Testing a 2-RDM bound against second-order perturbation theory: one C=S bond and two lone pairs of the molecule FC(=S)Cl

The molecule CClFS (SMILES FC(=S)Cl). It lies in the xy plane. Bond lengths in Å: C–S 1.60. We keep 8 electrons in 7 localized RHF/cc-pVDZ orbitals, and freeze the other 40. Filled in the mean field: 1 = σ(C–S), 2 = pz(F), 3 = p(F), 4 = πz(C–S). Empty: 5 = πz*(C–S), 6 = σ*(C–S), 7 = outer p(F). Outer orbitals lie beyond the valence shells.

H = Σ h_pq E_pq + ½ Σ (pq|rs)(E_pq E_rs − δ_qr E_ps), where E_pq = a_p†a_q + b_p†b_q, and a and b annihilate up and down electrons. Our bounds are for this finite model, defined by these rounded integrals, with h_pq = h_qp, (pq|rs) = (qp|rs) = (rs|pq) and all others zero. Repulsion integrals under 6 were replaced by their mean field. All energies are in millihartree.
h11 = −3720, h22 = −4220, h33 = −4238, h44 = −2762, h55 = −2767, h66 = −2472, h77 = −2247, h13 = −64, h16 = −271, h17 = 69, h24 = −94, h25 = 231, h36 = 83, h37 = 625, h45 = −378, h67 = −71
(11|11) = 709, (11|22) = 294, (11|33) = 292, (11|44) = 468, (11|55) = 464, (11|66) = 565, (11|77) = 297, (22|22) = 860, (22|33) = 791, (22|44) = 254, (22|55) = 333, (22|66) = 272, (22|77) = 642, (33|33) = 895, (33|44) = 249, (33|55) = 321, (33|66) = 271, (33|77) = 710, (44|44) = 421, (44|55) = 396, (44|66) = 426, (44|77) = 249, (55|55) = 450, (55|66) = 426, (55|77) = 307, (66|66) = 514, (66|77) = 271, (77|77) = 612
(14|14) = 57, (15|15) = 28, (16|16) = 119, (17|17) = 8, (23|23) = 43, (25|25) = 37, (27|27) = 17, (36|36) = 6, (37|37) = 167, (45|45) = 111, (46|46) = 26, (56|56) = 30, (67|67) = 8
(11|13) = −10, (11|16) = 73, (11|17) = −47, (11|24) = 10, (11|25) = 33, (11|36) = 13, (11|45) = 60, (11|67) = −26, (22|13) = 11, (22|16) = 49, (22|25) = −123, (22|36) = −40, (22|37) = −201, (22|45) = 72, (22|67) = 36, (33|13) = 13, (33|16) = 47, (33|17) = 6, (33|25) = −111, (33|36) = −49, (33|37) = −235, (33|45) = 68, (33|67) = 42, (44|13) = −6, (44|17) = −16, (44|25) = 29, (44|36) = 10, (44|67) = −13, (55|16) = 67, (55|17) = −17, (55|24) = 14, (55|25) = 24, (55|37) = −22, (55|45) = 71, (55|67) = −9, (66|13) = −7, (66|16) = 36, (66|17) = −31, (66|25) = 30, (66|36) = 12, (66|37) = −7, (66|45) = 21, (66|67) = −22, (77|13) = 10, (77|16) = 45, (77|25) = −78, (77|36) = −34, (77|37) = −157, (77|45) = 61, (77|67) = 30
(14|15) = 23, (14|46) = −6, (14|56) = 36, (15|46) = 19, (15|56) = 19, (16|17) = −12, (16|24) = 15, (16|45) = 87, (16|67) = −8, (17|45) = −6, (23|27) = −12, (23|35) = −9, (24|37) = 6, (24|45) = 20, (25|36) = 12, (25|37) = 49, (25|67) = −10, (36|37) = 23, (37|45) = −8, (37|67) = −19

To see why a bound on the energy E of the lowest singlet is loose, we weaken the correlation. Let F = Σ ε_p n_p, where ε is the diagonal of the Fock matrix, and replace H by F + λ(H − F). Does the bound get the energy right to second order in λ, and which conditions make it do so? The variational 2-RDM (two-electron reduced density matrix) lower bound, or bootstrap, is a semidefinite program. Its unknowns are the one- and two-body moments (expectation values), and it minimizes ⟨H⟩ under conditions that the true state meets. The moments that it finds, the minimizer, need not be those of any state. They can be taken real, and averaged over spin rotations and the changes of orbitals' signs that leave H unchanged. We start with the sum rules ⟨N⟩ = 8, ⟨E_pq N⟩ = 8⟨E_pq⟩ and ⟨S²⟩ = 0, and with ⟨O†O⟩ ≥ 0 for every O that removes two electrons (the P condition), adds two (Q) or moves one (G). At each step we try further conditions, shortlist them by their results, and from that list keep the cheapest that gains at least two thirds as much as the best, as λ → 0 when we aim at weak coupling and otherwise at λ = 1.

For orbital 1, say, n1 = E11, m1 = 2 − n1, S1 is its spin, and z1, s1 and d1 project on zero, single and double occupation. A configuration lists the number of electrons in each orbital. The upper bound comes from a trial state, here the lowest singlet eigenvector, at −17859.903. Its main configurations, with their weights rounded down, are 2222000 94.7%, 2220200 2.9%, 1221110 0.94%, 2221100 0.41%, 0222020 0.27%, 2202002 0.25%. Numbers are computed in floating point unless they are called proved. Proved bounds are rounded outwards. Unproved energies and gains can be off by 1 in their last digit, as we round them so that they add up. Working uses the printed numbers, an expectation value given without working uses the unrounded moments, and a 0 may be a small number rounded.

The ε_p = h_pp + Σ_i [2(pp|ii) − (pi|pi)], summed over filled i, are −960, −725, −722, −456, 85, 445 and 1357. The mean-field determinant has ⟨H⟩ = −17803.
Second-order perturbation theory lowers the energy by λ² times the sum over excitations of a squared matrix element divided by the rise in F. That is 4(19² − 19·87 + 87²)/1946 ≈ 12.90 for 14→56, 111²/1082 ≈ 11.39 for 44→55, 167²/4158 ≈ 6.71 for 33→77, 119²/2810 ≈ 5.04 for 11→66, 4·49²/2889 ≈ 3.32 for 23→57, 37²/1620 ≈ 0.85 for 22→55, 26²/1802 ≈ 0.38 for 44→66, 28²/2090 ≈ 0.38 for 11→55 and 0.95 for the rest, which add up to 41.92.

At λ = 1, ½ and ¼, the lowest singlet's energy less the determinant's, divided by λ², is −56.903, −47.585 and −44.462. The gaps that P, Q and G leave, divided by λ², are 2.548, 1.116 and 0.883. Their limit as λ → 0 comes from another semidefinite program, for the first- and second-order changes in the moments, and is 0.779. It isn't zero, so P, Q and G get even the second-order energy wrong.

Step 1. We aim at weak coupling, and look at λ = ¼, with the lowest eigenvector there as the trial state. We show a few of the moments, rounded, in units of 10⁻⁶. We mostly pick ones that differ a lot from the trial state's, or that a test below depends on.
moment | meaning | trial state | minimizer
z2 | pz(F) empty | 32 | 63
m1m2 | holes in σ(C–S) times holes in pz(F) | 0 | 113
m3m4 | holes in p(F) times holes in πz(C–S) | 3 | 115
n6n7 | electrons in σ*(C–S) times electrons in outer p(F) | 9 | 111
S2·S5 | spin correlation of pz(F) and πz*(C–S) | −66 | −75
E51² | a pair from σ(C–S) to πz*(C–S) | −7046 | −11200
E52E63 | electrons from pz(F) to πz*(C–S) and from p(F) to σ*(C–S) | −6075 | −9719
Against the trial state, the minimizer changes the terms of H that move no electrons by +0.054. Among the others, it saves most on moving a pair from σ(C–S) to πz*(C–S) (−0.029), then two electrons from pz(F) and p(F) to πz*(C–S) and σ*(C–S) (−0.022), then a pair from pz(F) to outer p(F) (−0.021).
With K = n5 + n6 + n7 electrons excited, ⟨K(K − 1)⟩/⟨K⟩ would be 1 for double excitations alone. It is 1.00 in the trial state and 1.22 in the minimizer, whose excitations come in larger bunches.

To leading order, a double excitation's probability is the square of its amplitude, the moment that moves two electrons from given filled to given empty spin orbitals. So the sum of those squares, divided by half the number of excited electrons, should be at most 1 to that order. It is 0.995 in the trial state and 1.027 in the minimizer, which gets more amplitude than it pays for in excited electrons.

To find the numbered tests, we scan thousands of simple inequalities at the minimizer, and pick a few that it breaks, favouring short ones with a large estimated gain.

(1) The spin of pz(F) can't pair fully with πz(C–S) and πz*(C–S) at once. They have spin j ≤ 1, and its product with a spin ½ is at least −(j + 1)/2. So S2·(S4 + S5) ≥ −s2.
⟨s2 + S2·S4 + S2·S5⟩ = 60 + 0 + (−75) = −15, which is impossible. The trial state gives 22.

(2) An odd number of electrons in πz*(C–S) leaves a net spin. With Y = n5 − 1 and T = 2 S2 + S5, Y + 2Tz is odd, so its square is at least 1, and averaging over rotations gives 3Y² + 4T² ≥ 3.
⟨Y²⟩ = ⟨1 − n5 + 2 d5⟩ = 1000000 − 2253 + 2(850) = 999447
⟨T²⟩ = ⟨3 s2 + ¾ s5 + 4 S2·S5⟩ = 3(60) + ¾(552) + 4(−75) = 294
⟨3Y² + 4T² − 3⟩ = 3(999447) + 4(294) − 3000000 = −483, which is impossible. The trial state gives 3.

Erdahl's T1 condition is ⟨O†O + OO†⟩ ≥ 0 for any sum O of products of three annihilators. The three-body terms cancel. T2 is like T1, but for products of a creator followed by two annihilators. T2′ extends T2 by letting each of its two squares add its own single annihilators, on any of the same orbitals, to O. Three sets in braces give the orbitals for each of O's three factors. Doublet or quartet limits O to that spin. We can ask that a few orbitals have a positive reduced density matrix, with only the electron numbers and spins that the other orbitals can complete. Its higher moments are new unknowns, shared with any other condition on those orbitals.
A condition's cost is its number of Lagrange multipliers: one for an equation or inequality, and r(r + 1)/2 for each spin block with r rows, which makes 3724 for P, Q and G.
Several candidates are chosen in advance, with each factor on all the filled or all the empty orbitals. They include two blocks of T2′ that we already expect, together, to get the second order right. To search for good orbitals for another condition, we estimate the gains of many choices at the λ that we look at, solve with up to three of the most promising, and list the best at that λ. Other candidates may just take the orbitals of a numbered test. In all we solve with 16 conditions, and list 12.
condition | cost | gap/λ² at 1 | at ½ | at ¼ | as λ → 0
(2) alone | 1 | 2.548 | 1.053 | 0.774 | 0.644
density matrix of {2,4,5} | 105 | 2.419 | 0.996 | 0.745 | 0.635
T1 on {2,7}{2,3,5,6}{3,5,6,7} | 573 | 1.841 | 0.766 | 0.626 | 0.629
quartet T1 | 630 | 1.737 | 0.754 | 0.647 | 0.655
T2 on {1,2,3,4}†{5,6,7}{5,6,7} | 744 | 2.548 | 1.116 | 0.883 | 0.779
T2′ on {1,4,5,6,7}†{1,4}{4,6} | 1155 | 1.915 | 0.838 | 0.628 | 0.532
doublet T2 on {1,2,4,5}†{1,4}{2,5,6} | 1176 | 2.020 | 0.887 | 0.700 | 0.619
T1 on {1,2,3,4}{1,2,3,4}{5,6,7} | 1347 | 1.827 | 0.728 | 0.606 | 0.600
T2′ on {1,2,3,4}†{5,6,7}{5,6,7} | 1353 | 2.368 | 0.859 | 0.485 | 0.280
T2′ on {5,6,7}†{1,2,3,4}{1,2,3,4} | 2124 | 2.329 | 0.825 | 0.501 | 0.307
T2 on {5,6,7}†{1,2,3,4}{5,6,7} | 3294 | 2.119 | 0.822 | 0.613 | 0.538
T2′ on {1,2,3,4}†{5,6,7}{5,6,7} plus T2′ on {5,6,7}†{1,2,3,4}{1,2,3,4} | 3477 | 2.219 | 0.670 | 0.284 | 0.000
The cheapest that gets the second order right, to these digits, is T2′ on {1,2,3,4}†{5,6,7}{5,6,7} plus T2′ on {5,6,7}†{1,2,3,4}{1,2,3,4}. We keep T2′ on {1,2,3,4}†{5,6,7}{5,6,7} plus T2′ on {5,6,7}†{1,2,3,4}{1,2,3,4}.

Step 2. We aim at full strength, and look at λ = 1. The unit is now 10⁻⁴.
moment | meaning | trial state | minimizer
n5 | electrons in πz*(C–S) | 775 | 842
m2n7 | holes in pz(F) times electrons in outer p(F) | 17 | 43
m3n7 | holes in p(F) times electrons in outer p(F) | 128 | 136
n6n7 | electrons in σ*(C–S) times electrons in outer p(F) | 3 | 49
E54² | a pair from πz(C–S) to πz*(C–S) | −3360 | −3489
Against the trial state, the minimizer changes the terms of H that move no electrons by +3.70. Among the others, it saves most on moving a pair from πz(C–S) to πz*(C–S) (−1.43), then a pair from σ(C–S) to σ*(C–S) (−1.15), then a pair from pz(F) to πz*(C–S) (−0.73).
⟨K(K − 1)⟩/⟨K⟩ is 1.25, against 1.00 in the trial state.

(3) An odd number of electrons in pz(F), p(F) and outer p(F) leaves a net spin. With Y = m2 + m3 − n7 − 1 and T = S2 − S3 − S7, Y + 2Tz is odd, so 3Y² + 4T² ≥ 3.
⟨Y²⟩ = ⟨1 − m2 − m3 + 3 n7 + 2 z2 + 2 z3 + 2 d7 + 2 m2m3 − 2 m2n7 − 2 m3n7⟩ = 10000 − 47 − 88 + 3(77) + 2(12) + 2(31) + 2(31) + 2(21) − 2(43) − 2(136) = 9928
⟨T²⟩ = ⟨¾ s2 + ¾ s3 + ¾ s7 − 2 S2·S3 − 2 S2·S7 + 2 S3·S7⟩ = ¾(23) + ¾(26) + ¾(15) − 2(0) − 2(1) + 2(−11) = 24
⟨3Y² + 4T² − 3⟩ = 3(9928) + 4(24) − 30000 = −120, which is impossible. The trial state gives 17.2.

(4) X = m2 + m3 − n7, or 4 less the electrons in pz(F), p(F) and outer p(F), takes integer values, so X² ≥ X.
⟨X⟩ = ⟨m2 + m3 − n7⟩ = 47 + 88 − 77 = 58
⟨X²⟩ = ⟨m2 + m3 + n7 + 2 z2 + 2 z3 + 2 d7 + 2 m2m3 − 2 m2n7 − 2 m3n7⟩ = 47 + 88 + 77 + 2(12) + 2(31) + 2(31) + 2(21) − 2(43) − 2(136) = 44
⟨½X(X − 1)⟩ = ½(44) − ½(58) = −7, which is impossible. The trial state gives 7.7.

Braces limit O to some orbitals.
We solve with 10 conditions, and list 6.
condition | cost | gap/λ² at 1 | at ½ | at ¼ | as λ → 0
density matrix of {2,3,7} | 105 | 1.941 | 0.603 | 0.259 | 0.000
T1 on {1,2,3,4}{5,6,7}{5,6,7} | 744 | 2.045 | 0.564 | 0.238 | 0.000
T1 on {1,2,4,5,6} | 875 | 1.359 | 0.433 | 0.193 | 0.000
quartet T2 on {1,2,4,5,6} | 1275 | 1.231 | 0.356 | 0.156 | 0.000
T1 on {1,2,3,4}{1,2,3,4}{5,6,7} | 1347 | 1.699 | 0.504 | 0.215 | 0.000
T2 on {1,4,5,6}†{1,4,5}{1,5,6} | 1896 | 1.452 | 0.425 | 0.184 | 0.000
We keep T1 on {1,2,4,5,6}.

Step 3. We aim at full strength, and look at λ = 1. The unit is now 10⁻⁵.
moment | meaning | trial state | minimizer
m3n6 | holes in p(F) times electrons in σ*(C–S) | 81 | 493
n6n7 | electrons in σ*(C–S) times electrons in outer p(F) | 34 | 435
S1·S4 | spin correlation of σ(C–S) and πz(C–S) | −406 | −465
S1·S6 | spin correlation of σ(C–S) and σ*(C–S) | −578 | −619
E61E54 | electrons from σ(C–S) to σ*(C–S) and from πz(C–S) to πz*(C–S) | −17301 | −17845
Against the trial state, the minimizer changes the terms of H that move no electrons by +2.68. Among the others, it saves most on moving two electrons from σ(C–S) and πz(C–S) to πz*(C–S) and σ*(C–S) (−1.04), then a pair from p(F) to outer p(F) (−0.64), then a pair from πz(C–S) to πz*(C–S) (−0.63).

(5) The spin of σ(C–S) can't pair fully with πz(C–S) and σ*(C–S) at once. They have spin j ≤ 1. So S1·(S4 + S6) ≥ −s1.
⟨s1 + S1·S4 + S1·S6⟩ = 1050 + (−465) + (−619) = −34, which is impossible. The trial state gives 21.9.

(6) W = 8 S1·S6 + 5 S1·S4 vanishes unless σ(C–S) has an unpaired electron. If only orbital 6 has one too, W ≥ −6, and if only 4 has, W ≥ −15/4. If both have, W is 13/4 in the quartet and −27/4 or ¼ in the doublets. So W ≥ −(27/4) s1.
⟨(27/4) s1 + 8 S1·S6 + 5 S1·S4⟩ = (27/4)(1050) + 8(−619) + 5(−465) = −189.5, which is impossible. The trial state gives 136. Mixing in 189.5/325.5 ≈ 58% of the trial state would repair it, so alone it can close at most that much of the gap.

We solve with 11 conditions, and list 7.
condition | cost | gap/λ² at 1 | at ½ | at ¼ | as λ → 0
(6) alone | 1 | 1.342 | 0.426 | 0.193 | 0.000
(5) for every choice of orbitals | 105 | 1.335 | 0.433 | 0.193 | 0.000
T1 on {1,2,3,4}{5,6,7}{5,6,7} | 744 | 1.320 | 0.398 | 0.169 | 0.000
quartet T2 on {1,2,4,5}†{1,4,5,6,7}{3,4,5,6,7} | 1830 | 1.167 | 0.348 | 0.153 | 0.000
T1 on {1,2,3,5,6,7} | 2695 | 0.911 | 0.286 | 0.127 | 0.000
T2′ on {4,5,6,7}†{3,7}{1,4,6,7} | 3034 | 1.188 | 0.388 | 0.174 | 0.000
T2 on {5,6,7}†{1,2,3,4}{5,6,7} | 3294 | 1.287 | 0.397 | 0.169 | 0.000
We keep T1 on {1,2,3,5,6,7}.

Step 4. We aim at full strength, and look at λ = 1. The unit is now 10⁻⁴.
moment | meaning | trial state | minimizer
m3m4 | holes in p(F) times holes in πz(C–S) | 7 | 45
m3n6 | holes in p(F) times electrons in σ*(C–S) | 8 | 47
n6n7 | electrons in σ*(C–S) times electrons in outer p(F) | 3 | 42
E54² | a pair from πz(C–S) to πz*(C–S) | −3360 | −3401
E61E54 | electrons from σ(C–S) to σ*(C–S) and from πz(C–S) to πz*(C–S) | −1730 | −1782
Against the trial state, the minimizer changes the terms of H that move no electrons by +2.01. Among the others, it saves most on moving two electrons from σ(C–S) and πz(C–S) to πz*(C–S) and σ*(C–S) (−0.90), then a pair from πz(C–S) to πz*(C–S) (−0.45).

We solve with 8 conditions, and list 5.
condition | cost | gap/λ² at 1 | at ½ | at ¼ | as λ → 0
density matrix of {1,4,5,6} | 902 | 0.676 | 0.241 | 0.100 | 0.000
T1 on {1,2,3,4}{1,2,3,4}{5,6,7} | 1347 | 0.888 | 0.275 | 0.123 | 0.000
T2 on {5,6,7}†{1,2,3,4}{5,6,7} | 3294 | 0.884 | 0.276 | 0.122 | 0.000
T2 on {1,2,4,5,6}†{1,5,6}{1,4,5,6} | 3315 | 0.780 | 0.252 | 0.110 | 0.000
T1 on {2,4,5,7}{2,4,5,6,7}{1,3,4,5,6,7} | 4381 | 0.773 | 0.236 | 0.104 | 0.000
We keep the density matrix of {1,4,5,6}.

At λ = 1 the gap is now 0.676, and the error in the second-order energy has gone from 0.779 to 0.000. Leaving out each addition in turn would lose 0.050, 0.019, 0.332 and 0.235 at λ = 1. For comparison, P, Q and G would leave 0.629 with all of T1 at a cost of 6958, or 0.052 with all of T2′ at a cost of 74781.

For the conditions that we kept, the Lagrange multipliers write H as a constant plus terms with nonnegative expectation values (a sum-of-squares certificate, too long to print). Rounding them and the trial state, checking in exact arithmetic and rounding the result outwards proves −17860.579 ≤ E ≤ −17859.903.
Evaluating the certificate in the trial state shows where the remaining gap is, rounded so as to add up: 0.011 in P, 0.138 in Q, 0.239 in G, 0.062 in T2′ on {1,2,3,4}†{5,6,7}{5,6,7} plus T2′ on {5,6,7}†{1,2,3,4}{1,2,3,4}, 0.028 in T1 on {1,2,4,5,6}, 0.106 in T1 on {1,2,3,5,6,7} and 0.092 in the density matrix of {1,4,5,6}.